Lower bounds from spin-reflection positivity for a ring of 8 sites in the Hubbard model

The eight sites have one orbital each, and the eight bonds are 1–2–…–8 and 1–8. The Hamiltonian is H = −t Σ hᵢⱼ + U Σ nᵢ↑nᵢ↓, where hᵢⱼ = Σσ (c†ᵢσ cⱼσ + h.c.) hops along a bond. Here t = 1 and U = 8, so energies are in units of t.

E(M) is the lowest energy of this finite lattice model with eight electrons and Sᶻ = M, that is, with total spin at least M. We certify these energies and the spin gap.

Bounds are rounded outwards (lower ones down, upper ones up), unless marked ≈. Differences and percentages come from the printed numbers, and errors marked < are rounded up.

Sites 1, 3, 5 and 7 form one sublattice, against four in the other, and we start from half the difference, M = 0. Exchange particles and holes for the down spins, with a sign on one sublattice. A state becomes a 70×70 matrix W, indexed by the occupations a of four up electrons and b of four down holes. H acts as L(W) = TW + WT + D∘W, where T is the spinless hopping, ∘ multiplies entries, and D(a, b) = 32 − 8a·b. The cross term is minus a Gram matrix.

Replacing a Hermitian W by |W| can't raise that term and changes no other, so some lowest state has W₀ ⪰ 0 (Lieb). If W ≻ 0 and L(W) ⪰ eW, then E(0) tr(W₀W) = tr(W₀L(W)) ≥ e tr(W₀W). This matrix form of Barta's bound needs only 70×70 factorizations for 4,900 amplitudes. The one-electron levels are ±2, ±1.414 (twice) and 0 (twice). W = 1 has L(W) = 2T, so the lowest four give e ≈ 2×(−4.828) = −9.656. The best determinant found gives −1.96873 and a converged Lanczos vector −2.66614. Errors below are measured from the latter, as shares of the correlation energy between the two, 0.69741.

The matrix exp(−βT) is a projected spin-density-wave state, and multiplying its entries by exp(−gD), a Gutzwiller factor, keeps it positive. With tr W² = 1 and δ = 10⁻⁷ added to the diagonal, the largest e and the Rayleigh quotient bracket E(0) (a dash is below −100):

β | g = 0 | g = 0.05 | g = 0.1 | g = 0.2 | g = 0.3
0.1 | [−6.3, −1.4] | [−7.3, −1.0] | [−8.1, −0.7] | [−8.9, −0.3] | [−9.4, −0.1]
0.2 | [−3.8, −2.13] | [−5.4, −1.77] | [−6.6, −1.3] | [−8.2, −0.6] | [−9.0, −0.3]
0.3 | [−9.0, −2.17] | [−3.8, −2.18] | [−5.4, −1.79] | [−7.5, −0.9] | [−8.7, −0.4]
0.5 | [−35, −1.0] | [−8.5, −2.24] | [−3.55, −2.31] | [−6.4, −1.4] | [−8.1, −0.7]
1 | [–, 2.5] | [−28, −0.8] | [−7.5, −2.27] | [−4.8, −2.14] | [−7.2, −1.1]
2 | [–, 4.8] | [−42, 0.8] | [−16, −1.6] | [−7.6, −2.34] | [−6.7, −1.4]

The best lower bound here, at β = 0.5 and g = 0.1, errs by 127%, and the best upper bound, at β = 2 and g = 0.2, by 47%. Lanczos vectors grown from W = 1 needn't be positive, so δ is tuned for their lower bounds.

steps | least eigenvalue of W | δ | E(0) ≥ | error | E(0) ≤ | error
4 | 0.03 | 0.03 | −4.12 | 208% | −2.293 | 54%
8 | −0.01 | 0.03 | −3.68 | 145% | −2.627 | 5.6%
12 | 0.006 | 0.01 | −3.13 | 67% | −2.6630 | 0.45%
16 | 0.005 | 0.003 | −2.84 | 25% | −2.66601 | 0.019%
24 | 0.005 | 3×10⁻⁵ | −2.6715 | 0.77% | −2.66614 | <0.002%

After 40 Lanczos steps, W's eigenvalues begin 0.482, 0.482, 0.210, 0.210 and 0.198. With δ = 10⁻⁷ it proves −2.66616 ≤ E(0) ≤ −2.66614, in 0.02 s. Other sectors go the same way.

M | size of W | free electrons | E(M) ≥ | E(M) ≤ | E(M) − E(M − 1)
0 | 70 | −9.656 | −2.6662 | −2.6661 | –
1 | 56 | −9.656 | −2.4266 | −2.4265 | [0.2395, 0.2397]
2 | 28 | −6.828 | −1.7961 | −1.7960 | [0.6304, 0.6306]
3 | 8 | −4.000 | −0.9445 | −0.9444 | [0.8515, 0.8517]
4 | 1 | 0.000 | 0.0000 | 0.0000 | [0.9444, 0.9445]

So the ground state is a singlet, and the lowest state of higher spin is 0.2395 to 0.2397 above it, against 0.000 for free electrons.